Quantum Max Cut on a polyhedron of 12 triangles and 4 quadrilaterals

On 12 qubits, hᵢⱼ = (1 − SWAPᵢⱼ)/2 projects on a singlet. Bound the top eigenvalue λ of Σ hᵢⱼ over the 26 edges 1–2, 1–5, 1–8, 1–9, 2–3, 2–4, 2–5, 3–4, 3–9, 3–10, 4–5, 4–6, 4–12, 5–6, 5–7, 6–7, 6–12, 7–8, 7–11, 8–9, 8–11, 9–10, 9–11, 10–11, 10–12, 11–12.

Bounds are rounded outwards (lower ones down, upper ones up). Percentages come from the printed bounds, and the share of λ that the matching achieves is rounded down.

Any state's score bounds λ from below. A maximum cut, {1,3,5,6,8,11,12} | {2,4,7,9,10}, misses 1–5, 1–8, 2–4, 5–6, 6–12, 8–11, 9–10, 11–12, and scores 18/2 as a product state. Singlets on the matching 1–9, 2–5, 3–10, 4–12, 6–7, 8–11 leave 1/4 on the other edges, and score 6 + 20/4 = 11.

From above, a star of d edges has Σh ≤ (d+1)/2, so the positive parts of 2⟨h⟩ − 1 form a fractional matching. Its dual, yᵢ + yⱼ ≥ 1 with y = 1/2 on every vertex, gives λ ≤ (26 + 6)/2 = 16.

Squares of Hermitian operators are nonnegative, and expand by h² = h and {hᵢⱼ, hᵢₖ} = (hᵢⱼ + hᵢₖ − hⱼₖ)/2. Images are under the 8 symmetries generated by (2 8)(3 7)(4 11)(5 9)(6 10) and (1 3)(4 5)(7 12)(8 10).
  (6 − 3(h₁,₂ + h₁,₈) − 2(h₁,₅ + h₁,₉))² = 36 − 16.5(h₁,₂ + h₁,₈) − 12(h₁,₅ + h₁,₉) − 3(h₂,₅ + h₂,₉ + h₅,₈ + h₈,₉) − 4.5h₂,₈ − 2h₅,₉, weight 7, 4 images
  (6 − 2(h₁,₅ + h₅,₇) − (h₂,₅ + h₅,₆) − 4h₄,₅)² = 36 − 12(h₁,₅ + h₅,₇) − 6.5(h₂,₅ + h₅,₆) − 20h₄,₅ − (h₁,₂ + h₁,₆ + h₂,₇ + h₆,₇) − 4(h₁,₄ + h₄,₇) − 2(h₁,₇ + h₂,₄ + h₄,₆) − 0.5h₂,₆, weight 3, 4 images
  (3 − 2(h₁,₂ + h₁,₅ + h₂,₅))² = 9 − 6(h₁,₂ + h₁,₅ + h₂,₅), weight 25, 8 images
  (3 − 2(h₂,₄ + h₂,₅ + h₄,₅))² = 9 − 6(h₂,₄ + h₂,₅ + h₄,₅), weight 12, 4 images
The weighted sum is ≥ 0, with constant 4×7×36 + 4×3×36 + 8×25×9 + 4×12×9 = 3672. Dropping non-edges, each coefficient of −h should reach 269:
  8 edges like 1–2: 7×16.5 + 3×1 + 25×6 = 268.5, short by 0.5 each
  8 edges like 1–5: 7×12 + 3×12 + 25×6 = 270
  8 edges like 2–4: 7×3 + 3×2 + 3×6.5 + 25×6 + 12×6 = 268.5, short by 0.5 each
  4–5, 9–11: 2×3×20 + 2×12×6 = 264, short by 5 each
Since h ≤ 1, λ ≤ (3672 + 18)/269 < 13.7175.

Diagonalization certifies 12.4716 ≤ λ ≤ 12.4717. Measured from the lower end, the stars are 28% off and these squares 10%. At level k of a hierarchy, a semidefinite program finds the best sum of squares of degree-k polynomials in Paulis or swaps:
  Pauli level 1 (13 moments): λ ≤ 16.5292, 33% off
  swap level 1 (225 moments): λ ≤ 12.9631, 3.9% off
  Pauli level 2 (225 moments, 0.2 s): λ ≤ 12.7255, 2.0% off

Uncertified ⟨h⟩ at swap level 1 (in brackets, the top eigenstate), for one edge of each symmetry class: 0.61 (0.61) on 1–2, 0.46 (0.40) on 1–5, 0.38 (0.36) on 2–4, 0.65 (0.73) on 4–5.

Total spin 6 scores 0. For each lower total spin S, the top eigenvalue, and its bound from swap level 1 with ⟨hS²⟩ = S(S+1)⟨h⟩ imposed:
  S = 5, irrep [11,1], dimension 12 − 1 = 11: x/2 ≈ 3.452, where x³ − 14x² + 60x − 76 = 0; bound 3.691
  S = 4, irrep [10,2], dimension 66 − 12 = 54: 6.651; bound 6.937
  S = 3, irrep [9,3], dimension 220 − 66 = 154: 8.995; bound 9.475
  S = 2, irrep [8,4], dimension 495 − 220 = 275: 10.780; bound 11.320
  S = 1, irrep [7,5], dimension 792 − 495 = 297: 11.966; bound 12.502
  S = 0, irrep [6,6], dimension 924 − 792 = 132: 12.472; bound 12.954
Only S = 0 and 1 have bounds reaching λ.

By the printed squares alone, the matching achieves 11/13.7175 ≥ 80.1% of λ.